Bounding an observable with 2-RDM conditions: one C–C σ bond and one C–S π bond of the cation CC=[SH+]

The cation C₂H₅S⁺ (SMILES CC=[SH+], with its heavy atoms numbered from the left). Bond lengths in Å: C1–C2 1.44; C2–S 1.64. We keep 4 electrons in 6 localized RHF/cc-pVDZ orbitals, and freeze the other 28. Filled in the mean field: 1 = σ(C1–C2), 2 = π(C2–S). Empty: 3 = π*(C2–S), 4 = σ*(C1–C2), 5 = outer sd(C2) + sd(S), 6 = outer π(C2–S). Outer orbitals lie beyond the valence shells.

H = Σ h_pq E_pq + ½ Σ (pq|rs)(E_pq E_rs − δ_qr E_ps), where E_pq = a_p†a_q + b_p†b_q, and a and b annihilate up and down electrons. Our bounds are for this finite model, defined by these rounded integrals, with h_pq = h_qp, (pq|rs) = (qp|rs) = (rs|pq) and all others zero. Repulsion integrals under 4 were replaced by their mean field. All energies are in millihartree.
h11 = −2388, h22 = −1678, h33 = −1655, h44 = −1271, h55 = −836, h66 = −814, h14 = 112, h15 = 63, h23 = −162, h26 = −116, h36 = 19, h45 = 46
(11|11) = 737, (11|22) = 292, (11|33) = 464, (11|44) = 653, (11|55) = 295, (11|66) = 290, (22|22) = 426, (22|33) = 367, (22|44) = 280, (22|55) = 417, (22|66) = 403, (33|33) = 500, (33|44) = 442, (33|55) = 352, (33|66) = 344, (44|44) = 640, (44|55) = 279, (44|66) = 277, (55|55) = 425, (55|66) = 393, (66|66) = 406
(12|12) = 7, (13|13) = 32, (14|14) = 148, (15|15) = 12, (16|16) = 10, (23|23) = 87, (24|24) = 5, (25|25) = 72, (26|26) = 63, (34|34) = 28, (35|35) = 23, (36|36) = 21, (45|45) = 5, (56|56) = 12
(11|14) = −22, (11|15) = −57, (11|23) = 106, (11|26) = 21, (11|36) = −53, (11|45) = 8, (22|14) = −47, (22|23) = −36, (22|26) = 67, (22|45) = −6, (33|14) = −95, (33|15) = −11, (33|23) = 83, (33|26) = 47, (33|36) = −22, (44|14) = 11, (44|15) = −44, (44|23) = 99, (44|26) = 24, (44|36) = −45, (44|45) = 5, (55|14) = −40, (55|23) = −42, (55|26) = 55, (55|45) = −6, (66|14) = −38, (66|23) = −34, (66|26) = 65, (66|45) = −6
(12|13) = 14, (12|16) = −6, (12|24) = −5, (12|25) = 5, (12|34) = −12, (12|35) = 5, (13|16) = −15, (13|24) = −11, (13|25) = 12, (13|34) = −27, (13|35) = 9, (13|46) = 7, (14|15) = 4, (14|23) = −31, (14|26) = −14, (14|45) = −11, (15|23) = −5, (15|36) = 4, (15|45) = −4, (16|24) = 4, (16|25) = −7, (16|34) = 12, (16|46) = −4, (23|36) = −15, (24|34) = 11, (25|34) = −9, (25|35) = −19, (26|36) = −14, (34|35) = −8, (34|46) = −7

We want two-sided bounds on A = m1m2, a charge correlation of σ(C1–C2) and π(C2–S), in the lowest singlet. Which conditions matter for it? The variational 2-RDM (two-electron reduced density matrix) lower bound, or bootstrap, is a semidefinite program. Its unknowns are the one- and two-body moments (expectation values), and it minimizes ⟨H⟩ under conditions that the true state meets. The moments that it finds, the minimizer, need not be those of any state. They can be taken real, and averaged over spin rotations and the changes of orbitals' signs that leave H unchanged. We start with the sum rules ⟨N⟩ = 4, ⟨E_pq N⟩ = 4⟨E_pq⟩ and ⟨S²⟩ = 0, and with ⟨O†O⟩ ≥ 0 for every O that removes two electrons (the P condition), adds two (Q) or moves one (G). To bound A, we minimize ⟨A⟩ or ⟨−A⟩ instead, with the ceiling ⟨H⟩ ≤ −5844.55, which is just above the energy of CISD (up to two electrons moved from 220000). We build several such CI states with the help of the exact eigenvector, and pick one with a small error. At each step we try further conditions, going on to larger ones, up to a limit, if none gains much. We shortlist them by their results, and from that list keep the cheapest that narrows the range at least two thirds as much as the best. Tables also give the gain in the energy bound.

For orbital 1, say, α1 = a1†a1, β1 = b1†b1, α1′ = 1 − α1, n1 = E11, m1 = 2 − n1, S1 is its spin, and z1, s1 and d1 project on zero, single and double occupation. A configuration lists the number of electrons in each orbital. We compare with a trial state, here the lowest singlet eigenvector, at −5845.028. Its main configurations, with their weights rounded down, are 220000 97.2%, 202000 1.4%, 020200 0.46%, 211000 0.27%, 200020 0.15%, 111100 0.13%. Numbers are computed in floating point unless they are called proved. Proved bounds are rounded outwards. Unproved energies and gains can be off by 1 in their last digit, as we round them so that they add up. Working uses the printed numbers, an expectation value given without working uses the unrounded moments, and a 0 may be a small number rounded.

The trial state has ⟨A⟩ = 0.0025. Adding λA to H, made Hermitian, would change its energy by λ⟨A⟩ − ½χλ² to second order, with χ = 0.00432 per hartree. So actual states with a small extra energy g can shift ⟨A⟩ by about √(2χg). P, Q and G bound the energy by −5846.637, which is g = 2.087 below the ceiling, and that suggests a range of ±0.0042. Diagonalizing H + λA for all λ shows that actual singlet states within that g shift it by −0.0024 and +0.0065 at most.

Step 1. The range is 0.0006 to 0.0339, a width of 0.0333. We always look at the end that is further from the trial state's value. Here that is the upper end, the minimizer of ⟨−A⟩. We show a few of the moments, rounded, in units of 10⁻⁴. We mostly pick ones that differ a lot from the trial state's, or that A or a test below depends on.
moment | meaning | trial state | minimizer
z1 | σ(C1–C2) empty | 53 | 93
m1m2 | holes in σ(C1–C2) times holes in π(C2–S) | 25 | 339
m1n3 | holes in σ(C1–C2) times electrons in π*(C2–S) | 40 | 273
m2n4 | holes in π(C2–S) times electrons in σ*(C1–C2) | 21 | 304
S1·S3 | spin correlation of σ(C1–C2) and π*(C2–S) | 1 | 7
E32² | a pair from π(C2–S) to π*(C2–S) | −2412 | −2528
E41² | a pair from σ(C1–C2) to σ*(C1–C2) | −1380 | −1802
Against the trial state, the minimizer changes the terms of H that move no electrons by +10.75. Among the others, it saves most on moving a pair from σ(C1–C2) to σ*(C1–C2) (−6.24).
With K = n3 + n4 + n5 + n6 electrons excited, ⟨K(K − 1)⟩/⟨K⟩ would be 1 for double excitations alone. It is 0.97 in the trial state and 1.90 in the minimizer, whose excitations come in larger bunches.

To find the numbered tests, we scan thousands of simple inequalities at the minimizer, and pick a few that it breaks, favouring short ones with a large estimated gain.

(1) The spin of π*(C2–S) can couple to σ(C1–C2) only while that holds one electron, and S1·S3 is −¾ in a singlet and ¼ in a triplet. So S1·S3 ≤ ¼ s1.
⟨¼ s1 − S1·S3⟩ = ¼(17) − 7 = −2.75, which is impossible. The trial state gives 4.3.

Erdahl's T1 condition is ⟨O†O + OO†⟩ ≥ 0 for any sum O of products of three annihilators. The three-body terms cancel.
(2) This tests the amplitude for moving a pair from π(C2–S) to π*(C2–S) with the T1 operators u = a2b2a4, v = a3b3a4 and w = a4a5b5, writing (u,v) for ⟨u†v + vu†⟩.
(u,u) = ⟨α2β2α4 + α2′β2′α4′⟩ = ⟨α4 + α2′β2′ − α2′α4 − β2′α4⟩ = 91 + 204 − 74 − 77 = 144
(v,v) = ⟨α3β3α4 + α3′β3′α4′⟩ = ⟨1 − α3 − β3 − α4 + α3β3 + α3α4 + β3α4⟩ = 10000 − 200 − 200 − 91 + 181 + 56 + 60 = 9806
(w,w) = ⟨α4α5β5 + α4′α5′β5′⟩ = ⟨1 − α4 − α5 − β5 + α4α5 + α4β5 + α5β5⟩ = 10000 − 91 − 23 − 23 + 14 + 16 + 20 = 9913
(u,v) = ⟨a3†b3†b2a2⟩ = −1264
(u,w) = ⟨a5†b5†b2a2⟩ = −431
(v,w) = ⟨a5†b5†b3a3⟩ = 57
For O = 16u + 2v + w, (O,O) = 256(144) + 4(9806) + 9913 + 64(−1264) + 32(−431) + 4(57) = −8459, which is impossible. The trial state gives 17044.

T2 is like T1, but for products of a creator followed by two annihilators.
(3) This tests the amplitude for moving a pair from π(C2–S) to π*(C2–S) with the T2 operators u = b1†a2b2, v = b1†a3b3 and w = b1†a5b5.
(u,u) = ⟨β1′α2β2 + β1α2′β2′⟩ = ⟨β1′ − β1′α2′ − β1′β2′ + α2′β2′⟩ = 102 − 90 − 80 + 204 = 136
(v,v) = ⟨β1′α3β3 + β1α3′β3′⟩ = ⟨1 − β1′ − α3 − β3 + β1′α3 + β1′β3 + α3β3⟩ = 10000 − 102 − 200 − 200 + 71 + 66 + 181 = 9816
(w,w) = ⟨β1′α5β5 + β1α5′β5′⟩ = ⟨1 − β1′ − α5 − β5 + β1′α5 + β1′β5 + α5β5⟩ = 10000 − 102 − 23 − 23 + 18 + 17 + 20 = 9907
(u,v) = ⟨a3†b3†b2a2⟩ = −1264
(u,w) = ⟨a5†b5†b2a2⟩ = −431
(v,w) = ⟨a5†b5†b3a3⟩ = 57
For O = 16u + 2v + w, (O,O) = 256(136) + 4(9816) + 9907 + 64(−1264) + 32(−431) + 4(57) = −10473, which is impossible. The trial state gives 18335.

T2′ extends T2 by letting each of its two squares add its own single annihilators, on any of the same orbitals, to O. Braces limit O to some orbitals. Three sets in braces give the orbitals for each of O's three factors. We can ask that a few orbitals have a positive reduced density matrix, with only the electron numbers and spins that the other orbitals can complete. Its higher moments are new unknowns, shared with any other condition on those orbitals. A triangle inequality says that the probabilities of an occupation pattern on three spin orbitals and of its opposite have a nonnegative sum. The Brillouin conditions are ⟨[H, E_pq]⟩ = 0, which holds in any eigenstate.
A condition's cost is its number of Lagrange multipliers: one for an equation or inequality, and r(r + 1)/2 for each spin block with r rows, which makes 2034 for P, Q and G.
To search for good orbitals for a type of condition, we estimate the gains of many choices for the end that we look at, solve with up to three of the most promising, and list the best for that end. Other candidates may just take the orbitals of a numbered test. In all we solve with 17 conditions, and list 10. From a long list like this one we also drop some at random, but never the best of all for that end.
condition | cost | energy gain | least ⟨A⟩ | greatest ⟨A⟩ | width
(1) alone | 1 | 0.036 | 0.0006 | 0.0338 | 0.0332
(3) with any coefficients | 6 | 0.000 | 0.0006 | 0.0296 | 0.0290
(2) with any coefficients | 6 | 0.000 | 0.0006 | 0.0315 | 0.0309
Brillouin conditions | 15 | 0.000 | 0.0007 | 0.0339 | 0.0332
density matrix of {1,3} | 15 | 0.036 | 0.0006 | 0.0338 | 0.0332
T1 on {2,3,4} | 37 | 0.000 | 0.0006 | 0.0331 | 0.0325
T2 on {1}†{2,3,5}{2,3,5} | 51 | 0.000 | 0.0006 | 0.0285 | 0.0279
T1 on {4}{2,3}{1,2,3,4} | 61 | 0.207 | 0.0006 | 0.0315 | 0.0309
T2′ on {2,3}†{1}{2,3} | 115 | 0.016 | 0.0006 | 0.0303 | 0.0297
all triangle inequalities | 440 | 0.047 | 0.0006 | 0.0338 | 0.0332
The Brillouin conditions close 0% of the energy gap, and under 1% of the range. We keep (3) with any coefficients.

Step 2. We look at the upper end, the minimizer of ⟨−A⟩. The unit is now 10⁻⁵.
moment | meaning | trial state | minimizer
z1 | σ(C1–C2) empty | 531 | 970
m1m2 | holes in σ(C1–C2) times holes in π(C2–S) | 250 | 2964
m2n4 | holes in π(C2–S) times electrons in σ*(C1–C2) | 212 | 2457
S1·S2 | spin correlation of σ(C1–C2) and π(C2–S) | −70 | −188
E41² | a pair from σ(C1–C2) to σ*(C1–C2) | −13801 | −17674
⟨K(K − 1)⟩/⟨K⟩ is 1.70, against 0.97 in the trial state.

(4) W = S1·S2 − S1·S3 vanishes unless σ(C1–C2) has an unpaired electron. If only orbital 2 has one too, W ≥ −¾, and if only 3 has, W ≥ −¼. If both have, W is 0 in the quartet and ±½√3 in the doublets. So, rounding down, W ≥ −⅞ s1.
⟨⅞ s1 + S1·S2 − S1·S3⟩ = ⅞(213) + (−188) − 98 ≈ −100, which is impossible. The trial state gives 97.

(5) X = α1′ + α2′ − β1′ takes integer values, so X(X − 1) ≥ 0.
⟨½X(X − 1)⟩ = ⟨β1′ − α1′β1′ + α1′α2′ − β1′α2′⟩ = 1076 − 970 + 678 − 803 = −19, which is impossible. The trial state gives 53.

Doublet or quartet limits O to that spin. The stability condition is ⟨[O†, [H, O]]⟩ ≥ 0 for every combination O of the E_pq, which keeps N and S and so can't lower the energy.
We solve with 17 conditions, and list 10.
condition | cost | energy gain | least ⟨A⟩ | greatest ⟨A⟩ | width
(4) alone | 1 | 0.031 | 0.0006 | 0.0295 | 0.0289
density matrix of {1,2} | 15 | 0.002 | 0.0006 | 0.0296 | 0.0290
Brillouin conditions | 15 | 0.000 | 0.0007 | 0.0295 | 0.0288
(5) for every choice of orbitals | 30 | 0.008 | 0.0006 | 0.0296 | 0.0290
T2 on {2,3} | 39 | 0.000 | 0.0006 | 0.0295 | 0.0289
density matrix of {1,2,4} | 91 | 0.534 | 0.0007 | 0.0174 | 0.0167
density matrix of {1,2,3} | 91 | 0.154 | 0.0006 | 0.0276 | 0.0270
T1 on {1,4}{1,4}{2,3,4,6} | 111 | 0.391 | 0.0007 | 0.0273 | 0.0266
quartet T2 on {1,2,3,4} | 300 | 0.758 | 0.0007 | 0.0211 | 0.0204
stability condition | 666 | 0.000 | 0.0006 | 0.0296 | 0.0290
We keep the density matrix of {1,2,4}.

Step 3. We look at the upper end, the minimizer of ⟨−A⟩. The unit is now 10⁻⁴.
moment | meaning | trial state | minimizer
d4 | σ*(C1–C2) doubly occupied | 48 | 63
d5 | orbital 5 doubly occupied | 15 | 20
m1 | holes in σ(C1–C2) | 126 | 195
m1m2 | holes in σ(C1–C2) times holes in π(C2–S) | 25 | 174
E41E32 | electrons from σ(C1–C2) to σ*(C1–C2) and from π(C2–S) to π*(C2–S) | 580 | 807
⟨K(K − 1)⟩/⟨K⟩ is 1.36, against 0.97 in the trial state.

(6) The spin of orbital 5 can't pair fully with σ(C1–C2) and π(C2–S) at once. They have spin j ≤ 1, and its product with a spin ½ is at least −(j + 1)/2. So S5·(S1 + S2) ≥ −s5.
⟨s5 + S1·S5 + S2·S5⟩ = 8 + (−7) + (−4) = −3, which is impossible. The trial state gives 0.6.

(7) This tests the amplitude for moving two electrons from σ(C1–C2) and π*(C2–S) to π(C2–S) and σ*(C1–C2) with the T2 operators u = b4†a2a4, v = b4†a1a3 and w = b1†a2a4.
(u,u) = ⟨α2α4β4′ + α2′α4′β4⟩ = ⟨α4 − α2′α4 + α2′β4 − α4β4⟩ = 73 − 26 + 26 − 63 = 10
(v,v) = ⟨α1α3β4′ + α1′α3′β4⟩ = ⟨α3 − α1′α3 + α1′β4 − α3β4⟩ = 213 − 38 + 68 − 24 = 219
(w,w) = ⟨β1′α2α4 + β1α2′α4′⟩ = ⟨α2′ − β1′α2′ + β1′α4 − α2′α4⟩ = 237 − 47 + 68 − 26 = 232
(u,v) = ⟨a2†a4†a3a1⟩ = 60
(u,w) = ⟨b4†b1α2′ − b4†b1α4⟩ = 18 − (−7) = 25
(v,w) = 0
For O = 8u − 2v − w, (O,O) = 64(10) + 4(219) + 232 − 32(60) − 16(25) + 4(0) = −572, which is impossible. The trial state gives 188.

We solve with 14 conditions, and list 9.
condition | cost | energy gain | least ⟨A⟩ | greatest ⟨A⟩ | width
(6) alone | 1 | 0.001 | 0.0007 | 0.0173 | 0.0166
(7) with any coefficients | 6 | 0.118 | 0.0007 | 0.0164 | 0.0157
Brillouin conditions | 15 | 0.001 | 0.0007 | 0.0174 | 0.0167
T2 on {1,4}†{1,2}{3,4} | 172 | 0.132 | 0.0007 | 0.0164 | 0.0157
T2 on {2,3}†{1,4}{2,3} | 172 | 0.146 | 0.0007 | 0.0157 | 0.0150
T2 on {1,3,6} | 423 | 0.036 | 0.0007 | 0.0170 | 0.0163
density matrix of {1,2,3,4} | 507 | 0.671 | 0.0008 | 0.0097 | 0.0089
T1 on {1,4}{1,2,3,6}{2,3,4,6} | 573 | 0.382 | 0.0007 | 0.0145 | 0.0138
stability condition | 666 | 0.000 | 0.0007 | 0.0174 | 0.0167
We keep the density matrix of {1,2,3,4}.

Step 4. We look at the upper end, the minimizer of ⟨−A⟩. The unit is now 10⁻⁵.
moment | meaning | trial state | minimizer
d5 | orbital 5 doubly occupied | 152 | 176
m1 | holes in σ(C1–C2) | 1261 | 1618
m1m2 | holes in σ(C1–C2) times holes in π(C2–S) | 250 | 969
S2·S5 | spin correlation of π(C2–S) and orbital 5 | −27 | −58
E41E32 | electrons from σ(C1–C2) to σ*(C1–C2) and from π(C2–S) to π*(C2–S) | 5796 | 6967
⟨K(K − 1)⟩/⟨K⟩ is 1.15, against 0.97 in the trial state.

(8) W = 2 S2·S5 + S1·S5 vanishes unless orbital 5 has an unpaired electron. If only orbital 2 has one too, W ≥ −3/2, and if only 1 has, W ≥ −¾. If both have, W is ¾ in the quartet and −¾ ± ½√3 in the doublets. So, rounding down, W ≥ −(13/8) s5.
⟨(13/8) s5 + 2 S2·S5 + S1·S5⟩ = (13/8)(73) + 2(−58) + (−18) ≈ −15.4, which is impossible. The trial state gives 1.9.

We solve with 23 conditions, and list 10.
condition | cost | energy gain | least ⟨A⟩ | greatest ⟨A⟩ | width
(8) alone | 1 | 0.000 | 0.0008 | 0.0097 | 0.0089
Brillouin conditions | 15 | 0.001 | 0.0008 | 0.0097 | 0.0089
T2′ on {2,5} | 81 | 0.000 | 0.0008 | 0.0097 | 0.0089
density matrix of {1,2,5} | 91 | 0.012 | 0.0008 | 0.0093 | 0.0085
quartet T1 | 210 | 0.000 | 0.0008 | 0.0097 | 0.0089
T2 on {3,4,6}†{1,2}{3,4,6} | 837 | 0.019 | 0.0008 | 0.0093 | 0.0085
T1 on {1,2,3,5,6} | 875 | 0.026 | 0.0008 | 0.0090 | 0.0082
T2 on {3,4,6}†{1,2,6}{1,3,4} | 1626 | 0.046 | 0.0008 | 0.0089 | 0.0081
T2′ on {2,3,4,6}†{2,6}{1,3,4} | 2011 | 0.045 | 0.0008 | 0.0090 | 0.0082
all of T1 | 2695 | 0.213 | 0.0008 | 0.0072 | 0.0064
We keep all of T1.

For comparison, we add whole conditions to P, Q and G in place of ours.
condition | cost | energy gap | width | width with the Brillouin conditions too
all of T1 | 2695 | 0.437 | 0.0146 | 0.0146
all of T2′ | 30201 | 0.006 | 0.0061 | 0.0061

For the conditions that we kept, the Lagrange multipliers write A and −A as constants plus terms with nonnegative expectation values (sum-of-squares certificates, too long to print). Rounding them and the trial state, checking in exact arithmetic and rounding the result outwards proves 0.0008 ≤ ⟨A⟩ ≤ 0.0072.